Delsarte–Yudin bounds for 22 particles on the sphere S² with the Riesz repulsion 1/r⁴

N = 22 classical particles lie on the unit sphere in ℝ³, and r is the chord between two. The energy E sums 1/r⁴ over all 231 pairs, and E₀ is its minimum.

Bounds are rounded outwards (lower ones down, upper ones up). Gaps come from the printed bounds, and shares of the gap are rounded so that they add up.

With t = x·y = 1 − r²/2, a pair has f(t) = 1/(2 − 2t)². The zonal polynomials of S² are P₁ = t, P₂ = (3t² − 1)/2, P₃ = (5t³ − 3t)/2, P₄ = (35t⁴ − 30t² + 3)/8, P₅ = (63t⁵ − 70t³ + 15t)/8, P₆ = (231t⁶ − 315t⁴ + 105t² − 5)/16, … By the addition theorem, each structure factor S_k = 1 + (1/11) Σ_pairs P_k(t) is a sum of squares. For h = Σ c_k P_k,
E = 242 c₀ − 11 h(1) + Σ_pairs (f − h) + 11 Σ_(k≥1) c_k S_k,
so E₀ ≥ 242 c₀ − 11 h(1) if h ≤ f and c₁, c₂, … ≥ 0.

Where should h touch f? The uniform moments are ⟨t^j⟩ = 0, 1/3, 0, 1/5, 0, 1/7, 0, 1/9, … If S₁ to S_m vanished, a particle's 21 partners would have Σ t^j = 22⟨t^j⟩ − 1 = −1, 19/3, −1, 17/5, −1, 15/7, −1, 13/9, … up to j = m. Rule m, the Gauss or Radau quadrature for these sums, puts w partners at each root t of a polynomial. As f's derivatives are nonnegative, its Hermite interpolant there is an h ≤ f. Each has c_k ≥ 0, and proves E₀ ≥ 11 Σ w f. The last column is the rule's own 1 + Σ w P_(m+1)(t), which no real configuration can make negative. All entries are calculated from the unrounded t and w.
m | polynomial | t (w) | f(t) | lower bound | S_(m+1)
1 | 21t + 1 | −1/21 (21) | 0.2278 | 52 | −9.4
2 | (t + 1)(15t − 4) | −1 (5.21), 4/15 (15.79) | 0.06250, 0.4649 | 84 | −9.8
3 | 27t² + 3t − 8 | −0.603 (10.35), 0.492 (10.65) | 0.09733, 0.9672 | 124.4 | −6.2
4 | (t + 1)(20t² − 5t − 4) | −1 (2.27), −0.339 (10.52), 0.589 (8.21) | 0.06250, 0.1394, 1.483 | 151.5 | −5.8
5 | 65t³ + 15t² − 33t − 3 | −0.796 (5.54), −0.089 (9.02), 0.654 (6.44) | 0.07752, 0.2109, 2.086 | 173.3 | −3.4
6 | (t + 1)(175t³ − 15t² − 75t + 3) | −1 (1.18), −0.634 (6.29), 0.040 (7.86), 0.679 (5.67) | 0.06250, 0.09369, 0.2712, 2.432 | 182.42 | −1.5
7 | 105t⁴ + 70t³ − 60t² − 30t + 3 | −0.912 (2.52), −0.527 (5.82), 0.087 (7.2), 0.686 (5.46) | 0.06838, 0.1072, 0.2997, 2.531 | 184.43 | 3.2
At m = 8, the rule has a root outside (−1, 1). Rule 7 has S₉ = 6.1, S₁₀ = −2.2, S₁₁ = −0.70, S₁₂ = 1.2, S₁₃ = 0.021.

For an explicit h of degree 5, round the nodes to −0.8, −0.8, −0.1, −0.1, 0.65, 0.65 (doubled where h is tangent). Calculated unrounded and shown to 3 decimals, f's divided differences are
order 0: 0.077, 0.077, 0.207, 0.207, 2.041, 2.041
order 1: 0.086, 0.185, 0.376, 2.446, 11.662
order 2: 0.142, 0.272, 2.76, 12.288
order 3: 0.187, 1.715, 12.704
order 4: 1.054, 7.579
order 5: 4.5
h = 0.077 + 0.086(t + 0.8) + 0.142(t + 0.8)² + 0.187(t + 0.8)²(t + 0.1) + 1.054(t + 0.8)²(t + 0.1)² + 4.5(t + 0.8)²(t + 0.1)²(t − 0.65)
= 0.236 + 0.221t − 0.707t² + 1.185t³ + 6.229t⁴ + 4.5t⁵
= 1.246 + 2.86 P₁ + 3.088 P₂ + 2.474 P₃ + 1.424 P₄ + 0.571 P₅.
Here f − h = (t + 0.8)²(t + 0.1)²(t − 0.65)² f⁽⁶⁾(ξ)/720 ≥ 0, h(1) = 11.66 and E₀ ≥ 173.

Rule 7 violates S₁₀ ≥ 0. Linear programs go further, with h ≤ f proved in interval arithmetic.
degree | k > 7 held at S_k ≈ 0 | nearest shells t (w) with w ≥ 0.01, uncertified | lower bound | next S_k ≤ −0.002 (k ≤ 24) | seconds
10 | 10 | −0.497 (5.4), 0.093 (7.07), 0.686 (5.44) | 184.56 | S₁₁ = −3.0 | 0.08
11 | 10, 11 | −0.324 (2.95), 0.113 (6.51), 0.687 (5.39) | 184.84 | S₁₂ = −2.1 | 0.1
12 | 10, 11, 12 | −0.146 (2.98), 0.145 (5.35), 0.688 (5.35) | 185.07 | S₁₃ = −1.5 | 0.1
13 | 10, 11, 12, 13 | −0.048 (4.05), 0.183 (3.86), 0.689 (5.32) | 185.21 | S₁₉ = −0.12 | 0.1
24 | 10, 11, 12, 13, 21 | −0.046 (4.07), 0.184 (3.83), 0.689 (5.32) | 185.21 | – | 0.1

The best of 1000 numerical descents has, numerically, the point group Td, 3 kinds of site (12 + 6 + 4) and the Delaunay coordinations 5 (×12), 6 (×10), with t from −1 to 0.723. Its verified energy gives 185.21 ≤ E₀ ≤ 187.99. Relative to the upper bound, the gap is 72% at degree 1, 55% at 2, 34% at 3, 19% at 4, 7.8% at 5, 3.0% at 6, 1.9% at 7, 1.8% at 10, 1.7% at 11, 1.6% at 12, 1.5% at 13 and 1.5% at 24.

Of the remaining gap of 2.78, Σ (f − h) supplies 50.0% (all shares are uncertified, and from unrounded values). Here the trial's pairs are assigned to the relaxed optimum's nearest shell in t:
r | partners, relaxed | partners, trial | share of gap
0.789 | 5.32 | 5.45 | 46.6%
1.278 | 3.83 | 4.36 | 2.0%
1.447 | 4.07 | 3.27 | 0.3%
1.746 | 4.23 | 3.82 | 0.6%
1.872 | 2.14 | 2.18 | 0.1%
1.947 | 0.17 | 1.09 | under 0.1%
1.983 | 1.25 | 0.82 | 0.4%
The S_k supply 50.0%, with 6.6% from those that the next table leaves out. Forbidding P_k at degree 24 adds the last column to the relative gap. A 0 means zero within the solvers' tolerance.
k | c_k | relaxed S_k | trial S_k | share of gap | loss
1 | 3.69 | 0 | 0 | 0% | 88%
2 | 4.24 | 0 | 0 | 0% | 66%
3 | 3.68 | 0 | 0.0053 | 7.7% | 47%
5 | 1.49 | 0 | 0 | 0% | 14%
6 | 0.646 | 0 | 0.0021 | 0.5% | 5.6%
7 | 0.168 | 0 | 0.41 | 27.4% | 1.0%
8 | 0 | 4.1 | 3.7 | 0% | 0
9 | 0 | 3.3 | 2.9 | 0% | 0
10 | 0.0379 | 0 | 0.092 | 1.4% | 0.23%
12 | 0.0345 | 0 | 0.47 | 6.4% | 0.14%

No slack term can exceed the gap, so a ground state has every r ≥ 0.56 (by interval bounds on the last f − h; the trial's least is 0.744) and S₁ ≤ 2.78/(11c₁) ≤ 0.069, or |Σx| ≤ 1.3.